Four polarized electrons on a sphere around a monopole

Four polarized electrons move on a continuous sphere of radius R = 2 bohr, pierced evenly by six flux quanta (all Landau levels, no Zeeman term). In units of R and ħ²/mR², and with kinetic momenta π, H = Σ½πᵢ² + ΣV over six pairs, with V = 2/r along the chord r. E is the lowest level with L = 6.

Bounds are rounded outwards (lower ones down, upper ones up). Gaps come from the printed numbers.

Shells l = 3, 4, 5, 6, … have energies 1.5, 5.5, 10.5, 16.5, … This symmetry first occurs in the configuration (3)⁴, and has 1, 4, 9, 4, 7, 19, 5, … multiplets at kinetic energies 6, 10, 14, 15, 18, 19, 21, … So r ≤ 2 gives E ≥ 6 + 6 × 1 = 12.

In Legendre polynomials 1/r = ΣPₖ and r = 4/3 − (4/5)P₁ − (4/21)P₂ − (4/45)P₃ − (4/77)P₄ − … By exchange symmetry and angular momentum J, that state and the first of some other symmetries have these numbers of pairs.
pair | J | ⟨1/r⟩ = ⟨P₀⟩ + ⟨P₁⟩ + … | ⟨r⟩ | L = 6 | L = 4 | L = 3 | L = 2
(3)², antisymmetric | 1 | 1 − 11/16 + 5/16 − 1/12 + 1/132 + … = 315/572 | 119/65 | 3/7 | 17/14 | 9/14 | 12/7
(3)², antisymmetric | 3 | 1 − 3/8 − 5/72 + 1/12 − 1/132 + … = 1615/2574 | 1.6397 | 5/3 | 5/3 | 3 | 5/3
(3)², antisymmetric | 5 | 1 + 3/16 − 25/144 − 1/12 − 17/1452 + … ≈ 0.91833 | 1.2244 | 82/21 | 131/42 | 33/14 | 55/21
For L = 6, first order is 6 + 2 × (0.2360 + 1.0457 + 3.5859), so E ≤ 15.736. Bazley's V ≥ Π(ΠV⁻¹Π)⁻¹Π, with Π projecting on this configuration, puts 1/⟨r⟩ for ⟨1/r⟩, giving 6 + 2 × (0.2341 + 1.0164 + 3.1891) ≈ 14.879, but the untouched levels start at 10, so only that much is proved.

Projecting V + c on all products under a kinetic cut leaves the others above cut − 6c. For example 1/(V + 3.4) ≈ 0.196 − 0.0488P₁ − 0.0299P₂ − 0.0202P₃ − … Against Rayleigh–Ritz there, relative to the Coulomb shift 9.45:
cut | multiplets | c | lower | upper | gap | time
14 | 5 | 0 | 14.000 | 15.516 | 16% | 30 ms
19 | 25 | 0.5 | 15.354 | 15.471 | 1.2% | 0.095 s
23 | 51 | 1.2 | 15.397 | 15.455 | 0.61% | 0.19 s
29 | 143 | 2.2 | 15.417 | 15.449 | 0.34% | 0.45 s
36 | 297 | 3.4 | 15.427 | 15.446 | 0.20% | 1.9 s
At the last cut c = 0 would give 15.414. Altogether 15.427 ≤ E ≤ 15.446. In the trial state's main configurations, the projected (and trial) state has weight 0.950 (0.948) in (3)⁴, 0.044 (0.045) in (3)³(4), 0.004 (0.004) in (3)²(4)² and 0.001 (0.001) in (3)²(4)(5), and its pairs average P₁ ≈ −0.096 (−0.097), P₂ ≈ −0.111 (−0.111) and P₃ ≈ −0.030 (−0.031).

The same method encloses those other symmetries' lowest levels.
symmetry | first in | first order | lowest level | against E
L = 4 | (3)⁴ | 6 + 2 × (0.6687 + 1.0457 + 2.8643) ≈ 15.157 | [14.933, 14.959] | 0.468 to 0.513 below
L = 3 | (3)⁴ | 6 + 2 × (0.3540 + 1.8823 + 2.1646) ≈ 14.802 | [14.633, 14.653] | 0.774 to 0.813 below
L = 2 | (3)⁴ | 6 + 2 × (0.9441 + 1.0457 + 2.4052) ≈ 14.790 | [14.660, 14.684] | 0.743 to 0.786 below